Whole electrons as constraints: BeH₃⁻ as the Be–H1 bond stretches, (6e, 7o)

The model geometry is planar D3h, with these bond lengths in Å: each Be–H 1.43. From there Be–H1 is set to r = 1.43, 2.9, 3.6 and 4.6 Å, the pieces moving rigidly. At each point H is the Coulomb Hamiltonian of 6 electrons in the 7 active orbitals of a ¹A₁ CASSCF/6-31G solution, with 1 inner orbital (1 a₁) kept full. This finite model is defined by its integrals in double precision, and its lower bounds say nothing about the continuum.

The active orbitals are rotated to diagonalize their Löwdin population on one side of the bond, A (Be, H2 and H3), assigned to A if that exceeds ½, and made natural within each side. At 4.6 Å, A has orbitals 1, 2, 3, 4, 5 and 6 of these (C2v labels):
1 (a₁): σ(Be–H2, Be–H3); H2/H3 1s 61%, Be 2s 36%
2 (b₂): σ(Be–H2, Be–H3); H2/H3 1s 85%, Be 2p 15%
3 (a₁): on Be; Be 2p 53%, Be 2s 34%
4 (a₁): σ*(Be–H2, Be–H3); Be 2p 38%, Be 2s 29%, H2/H3 1s 29%
5 (b₂): on Be; Be 2p 83%, H2/H3 1s 15%
6 (b₁): Be 2pπ
7 (a₁): H1 1s

E(r) is H's lowest singlet eigenvalue, in millihartree (mEh) from −16.359 hartree, and the stretching energy is E(4.6 Å) − E(1.43 Å). Do the density-matrix lower bounds share out fractions of an electron, and what does it buy to forbid that?

Energy bounds are rounded outwards (lower ones down, upper ones up). The gaps and percentages that follow come from the printed numbers.

⟨H⟩ is linear in the one- and two-electron density matrices (the moments), so its minimum under conditions that every state obeys is a lower bound, here certified in interval arithmetic. The minimizing moments are called the optimum. With annihilators a, occupations n = a†a and their total N, ⟨B†B⟩ ≥ 0 for any linear combination B of monomials aa (D), a†a† (Q) or a†a (G). For aaa (T1) or a†aa (T2), the three-electron terms cancel in ⟨B†B + BB†⟩ ≥ 0. The moments are spin-invariant, and obey the sum rules ⟨X(N − 6)⟩ = ⟨XS_z⟩ = 0 for X = 1 or a†a.

A count K, meaning a sum of occupations with integer coefficients, has integer eigenvalues, so ⟨(K − j)(K − j − 1)⟩ ≥ 0 for every whole j. This cut is linear in the moments. It says that if ⟨K⟩ has the fractional part f, then K's variance is at least f(1 − f), where G only asks for 0.

Full CI gives a numerically exact trial state Ψ, and a stretching energy of 125.64 mEh. Each lower bound below is followed by its gap to the trial energy, as a share of that. N_A counts the active electrons on A, and is listed by its mean and variance (rounded and uncertified).
r | E ≤ | N_A in Ψ | E ≥ by DQG | its N_A | E ≥ by DQG+T1+T2 | its N_A
1.43 Å | 0.053 | 4.979, 0.406 | −5.85 (4.7%) | 4.981, 0.402 | −0.001 (0.043%) | 4.979, 0.406
2.9 Å | 72.102 | 4.650, 0.267 | 67.07 (4.0%) | 4.657, 0.265 | 72.040 (0.049%) | 4.650, 0.267
3.6 Å | 100.201 | 4.648, 0.239 | 94.74 (4.3%) | 4.657, 0.236 | 100.123 (0.062%) | 4.648, 0.239
4.6 Å | 125.693 | 4.873, 0.112 | 118.94 (5.4%) | 4.875, 0.110 | 125.567 (0.10%) | 4.873, 0.112
At 4.6 Å neither optimum clearly breaks the cut for N_A, but other counts can still be too sharp.

At 4.6 Å, Ψ has the leading weights |2210001⟩ 0.849, |2200002⟩ 0.124, |1111101⟩ 0.0063, |2012001⟩ 0.0030 (digits are occupations), and the mean occupations 1.98, 1.98, 0.87, 0.02, 0.02, 0.01, 1.13. The DQG optimum has 1.97, 1.97, 0.86, 0.03, 0.02, 0.03, 1.12. A search over coefficients 0 and ±1 now adds, at first one at a time, cuts that are violated by over 0.001 (n with no arrow counts both spins). Each line describes the optimum under the cuts above it, only the first few are shown, and a sum marked ≈ was taken before rounding. From DQG, each line's cut is the best of up to six tried.

From DQG, where E ≥ 118.94:
K = n₁↑ + n₄↓ + n₆↑ has the mean 1.0115 and the variance 0.0056, below 0.0115×0.9885 = 0.0114 (in Ψ, 1.0033 and 0.0114). Imposing ⟨(K − 1)(K − 2)⟩ ≥ 0 gives E ≥ 119.08, with 2.1% of the gap closed.
K = n₆↑ + n₇↑ − n₆↓ has the mean 0.5630 and the variance 0.2414, below 0.5630×0.4370 = 0.2460 (in Ψ, 0.5636 and 0.2460). Imposing ⟨K(K − 1)⟩ ≥ 0 gives E ≥ 119.19, with 3.7% of the gap closed so far.
K = n₁↑ + n₂↑ + n₆↑ + n₇↑ − n₁↓ − n₂↓ − n₆↓ has the mean 0.5630 and the variance 0.2428, below 0.5630×0.4370 = 0.2460 (in Ψ, 0.5636 and 0.2471). Imposing ⟨K(K − 1)⟩ ≥ 0 gives E ≥ 119.23, with 4.3% of the gap closed so far.

At 2.9 Å, the orbitals are 1 [σ(Be–H2, Be–H3), a₁], 2 [σ(Be–H2, Be–H3), b₂], 3 [on Be, a₁], 4 [σ*(Be–H2, Be–H3), a₁], 5 [on Be, b₂], 6 [Be 2pπ, b₁] and 7 [H1 1s, a₁], with the first 6 on A. Ψ has the leading weights |2210001⟩ 0.596, |2200002⟩ 0.361, |2220000⟩ 0.019, |1111101⟩ 0.0046, and the mean occupations 1.98, 1.98, 0.65, 0.02, 0.02, 0.01, 1.35. The DQG optimum has 1.97, 1.97, 0.65, 0.03, 0.02, 0.02, 1.34.

From DQG, where E ≥ 67.07:
K = n₁↑ + n₄↓ + n₅↓ + n₆↑ has the mean 1.0176 and the variance 0.0142, below 0.0176×0.9824 = 0.0173 (in Ψ, 1.0115 and 0.0125). Imposing ⟨(K − 1)(K − 2)⟩ ≥ 0 gives E ≥ 67.10, with 0.6% of the gap closed.
K = n₁↑ + n₂↑ + n₆↑ + n₇↑ − n₁↓ − n₂↓ − n₆↓ has the mean 0.6714 and the variance 0.2189, below 0.6714×0.3286 = 0.2206 (in Ψ, 0.6749 and 0.2200). Imposing ⟨K(K − 1)⟩ ≥ 0 gives E ≥ 67.12, with 1.0% of the gap closed so far.
K = n₁↑ + n₂↑ − n₁↓ has the mean 0.9855 and the variance 0.0131, below 0.9855×0.0145 = 0.0143 (in Ψ, 0.9879 and 0.0132). Imposing ⟨K(K − 1)⟩ ≥ 0 gives E ≥ 67.15, with 1.6% of the gap closed so far.

The lower bounds after up to 15 such cuts each (at most 12 a round), with the share of each gap that the cut for N_A alone closes, and that all of them close (– if the search found none violated by over 0.001 at the start, or there was no gap):
r | DQG and cuts | N_A alone | all cuts | DQG+T1+T2 and cuts | N_A alone | all cuts
1.43 Å | −5.82 (4.7%) | – | 0.5% | −0.001 (0.043%) | – | –
2.9 Å | 67.15 (3.9%) | – | 1.6% | 72.040 (0.049%) | – | –
3.6 Å | 94.91 (4.2%) | – | 3.1% | 100.123 (0.062%) | – | –
4.6 Å | 119.24 (5.1%) | – | 4.4% | 125.567 (0.10%) | – | –

At 4.6 Å, DQG with cuts (4.6 s, the whole search included) is still looser than DQG+T1+T2 without (1 s). In this orbital space the stretching energy is at least 118.94 − 0.053 = 118.887 mEh by DQG, and at least 125.567 − 0.053 = 125.514 by DQG+T1+T2.